Zero-energy scattering off a soft barrier

(a) In three dimensions H = −∇² + V (ħ²/2m = 1), with V = 40r³ for r < 1 and V = 0 beyond. The regular zero-energy solution with ℓ = 0 has the radial part 1 − a/r outside. Enclose a.
(b) The regular zero-energy solution with ℓ = 1 has the radial part r(1 − a/r³) outside. The rest is as in (a).

Bounds are rounded outwards (lower ones down, upper ones up). Gaps and percentages come from the rounded numbers as printed.

(a) Write that part as f. Then f + Kf = 1, where K takes each rⁿ in Vf to (n + 3 − rⁿ⁺²)/((n + 2)(n + 3)). K is positive for the product (f, g) = ∫Vfg r²dr, and a = (1, (1 + K)⁻¹1). The Born terms are mₖ = (1, Kᵏ1).

m₀ = (1, 1) = 20/3. As K ≥ 0, a ≤ 20/3 < 6.66667.

K1 = 8 − 4r⁵/3, so m₁ = (1, K1) = 160/3 − 160/33 = 1600/33. Schwinger's a ≥ 2(1, g) − (g, (1 + K)g) with constant g gives a ≥ m₀²/(m₀ + m₁) = (20/3)²/(1820/33) = 220/273 > 0.80586.

m₂ = (K1, K1) = 1280/3 − 2560/33 + 40/9 = 35000/99. The same step on m₀ − a = (1, K(1 + K)⁻¹1) gives a ≤ m₀ − m₁²/(m₁ + m₂) = 20/3 − (1600/33)²/(39800/99) = 5380/6567 < 0.81925.

K²1 = 176/3 − 32r⁵/3 + 16r¹⁰/33, so m₃ = (K1, K²1) = 28160/9 − 58880/99 + 4480/99 − 2560/2079 = 5360000/2079. With g spanned by 1 and K1, the matrix of 1 + K is M = [[1820/33, 39800/99], [39800/99, 6095000/2079]], and b = (m₀, m₁) gives a ≥ b·M⁻¹b = 220/273 + (−1000/9009)²/(1000/819) = 6220/7623 > 0.81595.

So 0.81595 ≤ a ≤ 0.81925, a gap of 0.40% of a itself. Numerically (uncertified) a ≈ 0.816011. On the same scale the lower bounds 0.80586 and 0.81595 miss it by 1.2% and 0.0075%, and the upper bounds 6.66667 and 0.81925 by 717% and 0.40%. The partial sums of the Born series Σ(−1)ᵏmₖ are 6.67, −41.8, 312 and −2266, and it diverges, since its terms have begun to grow.

(b) Write that part as rf. Then f + Kf = 1, where K takes each rⁿ in Vf to ((n + 5)/3 − rⁿ⁺²)/((n + 2)(n + 5)). K is positive for the product (f, g) = (1/3)∫Vfg r⁴dr, and a = (1, (1 + K)⁻¹1).

m₀ = (1, 1) = 5/3. As K ≥ 0, a ≤ 5/3 < 1.666667.

K1 = 8/3 − r⁵, so m₁ = (1, K1) = 40/9 − 40/39 = 400/117. Schwinger's a ≥ 2(1, g) − (g, (1 + K)g) with constant g gives a ≥ m₀²/(m₀ + m₁) = (5/3)²/(595/117) = 65/119 > 0.546218.

m₂ = (K1, K1) = 320/27 − 640/117 + 20/27 = 2500/351. The same step on m₀ − a = (1, K(1 + K)⁻¹1) gives a ≤ m₀ − m₁²/(m₁ + m₂) = 5/3 − (400/117)²/(3700/351) = 805/1443 < 0.557866.

K²1 = 52/9 − 8r⁵/3 + 4r¹⁰/13, so m₃ = (K1, K²1) = 2080/81 − 4640/351 + 2720/1053 − 160/897 = 40000/2691. With g spanned by 1 and K1, the matrix of 1 + K is M = [[595/117, 3700/351], [3700/351, 177500/8073]], and b = (m₀, m₁) gives a ≥ b·M⁻¹b = 65/119 + (−500/13923)²/(393500/2882061) = 5685/10231 > 0.555664.

So 0.555664 ≤ a ≤ 0.557866, a gap of 0.40% of a itself. Numerically (uncertified) a ≈ 0.5557055. On the same scale the lower bounds 0.546218 and 0.555664 miss it by 1.7% and 0.0075%, and the upper bounds 1.666667 and 0.557866 by 200% and 0.39%. The partial sums of the Born series Σ(−1)ᵏmₖ are 1.67, −1.75, 5.37 and −9.49, and it diverges, since its terms have begun to grow.